Casimir inequalities for a spin-(1, 1, ½, 1) Heisenberg strip with four sites, one pentagon and one pendant spin per cell

Each cell n ∈ ℤ has spins aₙ, bₙ, cₙ and dₙ of lengths 1, 1, ½ and 1 (ħ = 1), and

H = Σₙ [aₙ·bₙ + aₙ·dₙ + cₙ·aₙ₊₁ + aₙ·aₙ₊₁ + dₙ·cₙ₊₁].

Bound the ground-state energy per cell, e, in exact rationals by adding angular momenta.

Bounds and percentage ranges are rounded outwards (lower ends down, upper ends up), but a fraction's decimal after ≈ is rounded to the nearest. The gap and percentages come from the printed bounds.

Averaged over n, let x = ⟨aₙ·bₙ⟩, y = ⟨aₙ·dₙ⟩, z = ⟨cₙ·aₙ₊₁⟩, u = ⟨aₙ·aₙ₊₁⟩ and v = ⟨dₙ·cₙ₊₁⟩, so that e = x + y + z + u + v. A block here is two groups of spins, with one coupling inside each and one between them. The pairs in a group of total length A add up to [A(A + 1) − Σs(s + 1)]/2, and groups of lengths A ≥ B have a scalar product in [−B(A + 1), AB]. A block's lowest level is a linear inequality on the means, and a linear program combines these.

Single bonds give x ≥ −2, y ≥ −2, z ≥ −1, u ≥ −2 and v ≥ −1, so e ≥ −2 − 2 − 1 − 2 − 1 = −8.

Blocks of three spins:
- a₁·(b₁ + d₁) ≥ −1×(2 + 1), so x + y ≥ −3 (the last optimum had −4).
- a₁·(b₁ + a₂) ≥ −1×(2 + 1), so x + u ≥ −3 (was −4).
- a₁·(d₁ + a₂) ≥ −1×(2 + 1), so y + u ≥ −3 (was −4).
- c₂·(d₁ + a₃) ≥ −½×(2 + 1), so z + v ≥ −3/2 (was −2).
Then e = (1/2)(x + y) + (1/2)(x + u) + (1/2)(y + u) + (z + v) ≥ −3/2 − 3/2 − 3/2 − 3/2 = −6. An optimal point is x = −3/2, y = −3/2, z = −1, u = −3/2, v = −1/2.

Blocks of four spins:
- a₁·(b₁ + d₁ + a₂) ≥ −1×(3 + 1), so x + y + u ≥ −4 (was −9/2).
Then e = (x + y + u) + (z + v) ≥ −4 − 3/2 = −11/2 = −5.5. An optimal point is x = −7/6, y = −5/3, z = −2/3, u = −7/6, v = −5/6. Such blocks of five or six gain nothing in x, y, z, u and v alone.

All two-group blocks of up to six among nine consecutive spins (ordered a₁, b₁, c₁, d₁, a₂, …), with 32 unknowns, give e ≥ −5.0668 from 25 inequalities, a separate certificate that is not printed.

From above, take products of blocks in which two groups at full length are coupled to their least total spin. The projection theorem gives the moments, and a bond between blocks has their product. Periods of 1 and 2 cells were searched.
- Single spins, repeated every two cells: point a₁, c₁, b₂, c₂, d₂ up and b₁, d₁, a₂ down. Then x = −1, y = −1, z = (−1/2 + 1/2)/2 = 0, u = −1 and v = (−1/2 + 1/2)/2 = 0, so e ≤ −3.
- Pairs, repeated every two cells: couple d₁ with c₂ to total spin ½, pointing down, so that ⟨d₁·c₂⟩ = −1, ⟨dᶻ₁⟩ = −2/3 and ⟨cᶻ₂⟩ = 1/6; likewise d₂ with c₃, pointing up; point a₁, b₂ up and b₁, a₂ down. Then x = −1, y = −2/3, z = 1/6, u = −1 and v = −1, so e ≤ −7/2 = −3.5.
- Up to five spins, repeated every two cells: couple b₁ + d₁ (spin 2) with a₁ + c₂ (spin 3/2) to total spin ½, pointing up, so that, for example, ⟨a₁·b₁⟩ = −3/2, ⟨b₁·c₂⟩ = −3/4, ⟨bᶻ₁⟩ = 1/2, ⟨aᶻ₁⟩ = −1/3 and ⟨cᶻ₂⟩ = −1/6; likewise b₂ + d₂ with a₂ + c₃, pointing down. Then x = −3/2, y = −3/2, z = 1/18, u = −1/9 and v = −3/4, so e ≤ −137/36 ≈ −3.8056.

Numerically, locally translation-invariant density matrices on 8 spins certify e ≥ −4.778 (1 s for the best cluster tried), and a matrix-product state of bond dimension 32 certifies e ≤ −4.505 (2 s). The gap between the rational bounds −5.0668 (from all two-group blocks) and −137/36 is 1.26, about 28% of |e| ≈ 4.505. By the numerical bounds, the rational lower bound's own error is 22 to 45% of that gap.

The matrix-product state has x = −1.439, y = −1.214, z = −0.354, u = −0.660 and v = −0.839 (uncertified). Its excess over −11/2, which includes its own error, is the sum of each inequality's slack times its multiplier:

inequality | slack | multiplier | product
x + y + u ≥ −4 | 0.687 | 1 | 0.687
z + v ≥ −3/2 | 0.307 | 1 | 0.307

These products, from the rounded means, add up to 0.994.